Error bounds on the spatial extent of nitrogen dioxide

Nitrogen dioxide, NO₂, lies in the yz plane, with z pointing from N along the bisector of its two equal bonds. It has N–O = 1.19 Å and ∠ONO = 135°. Ĥ is the Coulomb Hamiltonian of 17 electrons (6 more are frozen) in 11 orbitals: 3a₁² 2b₂² 4a₁² 5a₁² 3b₂² 1b₁² 4b₂² 1a₂² 6a₁¹ of Hartree–Fock (ROHF) in cc-pVDZ, and the lowest 2 of the 3 virtual combinations closest to the STO-3G space. Its rounded integrals define a finite-basis problem, not the continuum one. Energies are in mEh, with totals counted from E(ROHF) = −204.041 Eh. The spin-averaged Fock levels are 3a₁ −1663 (57% on O), 2b₂ −1483 (67% on O), 4a₁ −912 (81% on O), 5a₁ −776 (60% on O), 3b₂ −773 (83% on O), 1b₁ −756 (53% on O), 4b₂ −544 (100% on O), 1a₂ −521 (100% on O), 6a₁ −223 (51% on N), 2b₁ 139 (53% on N) and 7a₁ 586 (52% on O). Percentages are uncertified weights of orbitals on sets of like atoms and, below, of vectors in excitations i → a of the ROHF determinant (only the largest are listed).

ψ is the lowest of 1391 ²A₁ states (in C₂v), and A is the spatial extent, Σr² over the 17 active electrons, about the centre of nuclear charge (in a₀²). Operators are projected on these states. Enclose ⟨A⟩ in ψ from the means E, a and standard deviations σ, Δ of Ĥ, A in trial states φ: configuration interaction truncated by excitation rank. A sharp floor under the second level may be used. Bounds are rounded outwards. Widths are taken from the printed bounds; other table entries, intermediate steps and diagnostics use unrounded values.

As an exception, ratios quoted in the text come from the printed numbers. Bounds on sin θ are rounded up, and the worst-case cos θ down.

The one-electron matrix of A has the rounded eigenvalues 1.12, 2.5, 2.54, 3.38, 3.51, 6, 6.03, 6.19, 6.25, 8.6, 8.79. Filling the unrounded ones from either end with 9 up spins and 8 down spins gives A₋ = 68.7 ≤ A ≤ A₊ = 100.1. Shell by shell, ROHF gives 2×2.998 (3a₁) + 2×4.027 (2b₂) + 2×6.876 (4a₁) + 2×4.927 (5a₁) + 2×6.764 (3b₂) + 2×4.420 (1b₁) + 2×6.343 (4b₂) + 2×6.252 (1a₂) + 4.926 (6a₁) ≈ 90.14. The determinant's Δ² = 2×1.90² (4a₁ → 7a₁) + 2×1.76² (1b₁ → 2b₁) + 2×1.12² (5a₁ → 7a₁) + 1.27² (5a₁ → 6a₁) + 0.701² (4a₁ → 6a₁) + 2×0.320² (3a₁ → 7a₁) + … ≈ 4.30², and its σ² = 471² is 8.5% 1a₂² → 2b₁², 7.8% 1b₁² → 2b₁² and 7.0% 3a₁ 1b₁ → 2b₁ 7a₁. The second ²A₁ level (69% 5a₁ → 6a₁), rounded down, is β = 190. A verified Cholesky factorization of Ĥ − β plus a rank-one term proves that only ψ lies below it (this step needs the whole matrix, and is not timed below).

Write ψ = φ cos θ + χ sin θ, with χ ⊥ φ. Any admixture of levels above β adds to the spread of φ's energy, so (Temple, Eckart) tan θ ≤ σ/(β − E), which for CISD is 197.0/(190 + 114.3): at worst, sin θ = 0.5435 and cos θ = 0.8394. If B ⪰ 0 has mean b in φ, Cauchy–Schwarz gives ⟨B⟩ ≥ ⟨ψ|B|φ⟩²/b ≥ (b cos θ − Δ sin θ)²/b for a positive bracket (Weinhold). Here a = 89.62 and Δ = 3.824. For B = A − 68.7 the bracket is 20.92×0.8394 − 3.824×0.5435 = 15.48, so ⟨A⟩ ≥ 68.7 + 15.48²/20.92 ≈ 80.1. For B = 100.1 − A the bracket is 10.48×0.8394 − 3.824×0.5435 = 6.72, so ⟨A⟩ ≤ 100.1 − 6.72²/10.48 ≈ 95.8.

The same steps for each trial state, with the milliseconds taken to find it, give:
φ | dimension | ms | E | σ | a | Δ | sin θ ≤ | lower | upper
ROHF | 1 | <0.1 | 0.0 | 471 | 90.14 | 4.30 | 0.928 | 69.4 | A₊
CIS | 13 | 0.3 | −1.2 | 469 | 90.14 | 4.29 | 0.927 | 69.4 | A₊
CISD | 123 | 2 | −114.3 | 197 | 89.62 | 3.82 | 0.544 | 80.1 | 95.8
CISDT | 534 | 27 | −126.6 | 94.3 | 89.64 | 3.73 | 0.286 | 85.9 | 92.5
CISDTQ | 1133 | 240 | −129.1 | 34.1 | 89.62 | 3.71 | 0.107 | 88.6 | 90.6

Every interval contains the ROHF value, 90.14, so the direction of the correlation shift is not decided. The width at CISDTQ is 3.8 times 0.520, the distance from ROHF's 90.141 to the uncertified true 89.621.

Diagonalization (uncertified) gives E₀ = −129.42 and ⟨A⟩ = 89.621, and locates the slack. For some of the trial states, the table compares the bound on sin θ that an exact E₀ would allow with the true value, and then shows what the error χ is made of and how much it changes ⟨A⟩:
φ | E − E₀ | Eckart's √((E − E₀)/(β − E₀)) | true sin θ | χ | unsigned cosine of χ and (A − a)φ | linear term, sin 2θ ⟨χ, Aφ⟩ | ⟨A⟩ − a
CISD | 15 | 0.22 | 0.097 | 69% triples | 0.017 | 0.012 | −0.00072
CISDT | 2.8 | 0.095 | 0.032 | 88% quadruples | 0.076 | −0.018 | −0.021
CISDTQ | 0.28 | 0.030 | 0.0086 | 92% 5-fold excitations | 0.039 | −0.0025 | −0.0028

At CISDT, the bound on sin θ is 8.9 times the truth: it allows for an error only 319 above E₀, while the root-mean-square excitation is 2950. For CISDT, (A − a)φ is 88% singles and χ mainly quadruples, and taking the two as parallel overstates the linear term 13-fold.

With CISDTQ's sin θ ≤ 0.107, other observables are bounded too:
observable | range | ROHF | a | Δ | lower | upper
electric field gradient at N, Σq(3x² − r²)/r⁵ over all other charges q, about that nucleus (in a.u.) | [−6.1, 4.6] | 0.9 | 0.6 | 2.17 | 0.0 | 1.1
dipole moment μ_z, Σqz over all charges q, about the centre of nuclear charge (in D) | [−10.3, 11.1] | −0.8 | −0.4 | 2.53 | −1.1 | 0.3

Varying N–O, with new orbitals, CISDTQ gives:
N–O | β − E | σ | sin θ ≤ | range | a | Δ | lower | upper
1.00 Å | 518 | 18.0 | 0.0348 | [55.2, 80.8] | 72.24 | 2.60 | 72.03 | 72.43
1.19 Å | 319 | 34.1 | 0.107 | [68.7, 100.1] | 89.6 | 3.71 | 88.6 | 90.6
1.40 Å | 178 | 47.1 | 0.256 | [86.1, 125.4] | 111.0 | 4.95 | 107.0 | 114.3
1.60 Å | 102 | 29.5 | 0.278 | [104.1, 151.9] | 133.6 | 6.00 | 128.2 | 138.1
1.90 Å | 85 | 4.94 | 0.0581 | [133.2, 197.1] | 174.1 | 7.18 | 173.1 | 175.1

So ⟨A⟩ rises at each step from 1.00 Å to 1.90 Å.